Bounds from concavity in the ionic Hubbard model on the chain of edge-sharing hexagons at n = 1

Spin-½ electrons move on an infinite one-dimensional lattice with sites A, B, C and D in each cell. Each cell's bonds, with the far end's cell offset in brackets, are of three types:
  α (legs): A–B, B–A(1), with t = 1
  β (legs): C–D, D–C(1), with t = 1
  γ (rungs): A–C, with t = 0.5
Coordination numbers are 3 for A and C, and 2 for B and D.

  H = −Σ_bonds t T_ij + Σ_sites [(U/2) q_i² + ε q_i],

with T_ij = Σ_σ (c†_iσ c_jσ + h.c.) and q_i = n_i − 1. Here U = 6; ε = −1 on A and D; ε = 1 on B and C. There is n = 1 electron per site, and e is the ground-state energy per site. Let x = 1 be the size of ε. What do energy bounds at other values of x prove about w = ⟨∂H/∂x⟩ per site, in any ground state at x = 1?

Bounds on e and w are rounded outwards (lower ones down, upper ones up). Gaps come from the printed numbers.

Here w = −0.25⟨q_i on A⟩ + 0.25⟨q_i on B⟩ + 0.25⟨q_i on C⟩ − 0.25⟨q_i on D⟩, averaged over equivalent terms. The ground state at x = 1 is a trial state at any other x, so e(x) ≤ e(1) + (x − 1)w. A lower bound at a larger x therefore limits w from below, and one at a smaller x from above.

Lower bounds come from Anderson's argument. In a symmetry-averaged state equivalent terms have equal means, so one cell of H − μ Σ q_i has the same mean as any cluster operator h with the same total coefficient for each type of term. That mean is at least the lowest level of h over all particle numbers. The coefficients are optimized on the sites A0 B0 C0 D0, and then on A0 B0 D0 A1 B1 C1 D1, there with T_ij and S_i·S_j allowed on further pairs (S_i the spin at i), in 2 s a point. Sites are named by position, so B1 is site B of cell 1. Upper bounds are from matrix-product states of bond dimension up to 56. The gap between the two is given relative to the energy that the upper bound gains over uncorrelated sites, filled at random so as to minimize just the on-site terms. These have energy 0.

At x = 1, with sites numbered from 1 as listed, the coefficients on four sites, at μ = 0, round to
  h = −2 T_12 − 2 T_34 − 0.5 T_13 + 3 q_1² + 3 q_2² + 3 q_3² + 3 q_4² − q_1 + q_2 + q_3 − q_4.
With 0, 1, 2, … electrons the lowest levels are about 12.00, 6.52, 1.43, −1.61, −4.245, −1.61, 1.43, 6.52, 12.00. The proved minimum gives e ≥ −4.2455/4 ≥ −1.062.

At x = 2, the coefficients on four sites, at μ = 0, round to
  h = −2 T_12 − 2 T_34 − 0.5 T_13 + 3 q_1² + 3 q_2² + 3 q_3² + 3 q_4² − 2 q_1 + 2 q_2 + 2 q_3 − 2 q_4.
The levels are about 12.00, 5.98, 0.27, −2.54, −4.931, −2.54, 0.27, 5.98, 12.00. The proved minimum gives e ≥ −4.9308/4 ≥ −1.233.

The table's other lower bounds, including all those on 7 sites, come from separate certificates that are not shown. Unless stated otherwise, what follows uses the better lower bound in each row.
x | lower bound, 4 sites | lower bound, 7 sites | upper bound | gap
0 | −1.010 | −0.549 | – | –
0.25 | −1.013 | −0.551 | – | –
0.5 | −1.023 | −0.556 | −0.440 | 26%
0.75 | −1.039 | −0.567 | – | –
1 | −1.062 | −0.582 | −0.465 | 25%
1.5 | −1.130 | −0.632 | – | –
2 | −1.233 | −0.720 | −0.595 | 21%
3 | −1.566 | −1.066 | – | –
4 | −2.092 | −1.665 | – | –

The chords from x = 1 are:
  to 0: w ≤ (−0.465 + 0.549) ≤ 0.084
  to 0.25: w ≤ (−0.465 + 0.551)/0.75 ≤ 0.115
  to 0.5: w ≤ (−0.465 + 0.556)/0.5 ≤ 0.182
  to 0.75: w ≤ (−0.465 + 0.567)/0.25 ≤ 0.408
  to 1.5: w ≥ (−0.632 + 0.465)/0.5 ≥ −0.334
  to 2: w ≥ (−0.720 + 0.465) ≥ −0.255
  to 3: w ≥ (−1.066 + 0.465)/2 ≥ −0.301
  to 4: w ≥ (−1.665 + 0.465)/3 ≥ −0.400
So −0.255 ≤ w ≤ 0.084, from x = 2 and 0. The trial state has −0.071 (uncertified). With four sites the range is −0.543 to 0.545. The short chord to 1.5 is not the best, and over so small a step the gap 0.117 amounts to 0.23 in w.

At x = 0.5 the best chords go to 2 and 0: w ≥ (−0.720 + 0.440)/1.5 ≥ −0.187 and w ≤ (−0.440 + 0.549)/0.5 ≤ 0.218, against −0.033 in the trial state.
At x = 2 the best chords go to 3 and 0.5: w ≥ (−1.066 + 0.595) ≥ −0.471 and w ≤ (−0.595 + 0.556)/1.5 ≤ −0.026, against −0.213 in the trial state.
These two ranges overlap, so they do not prove that w changes at all. Concavity also fills in the table: e(1.25) is at least the average of −0.582 and −0.632, so at least −0.607, and at most −0.465 + 0.25 × (0.084) ≤ −0.444.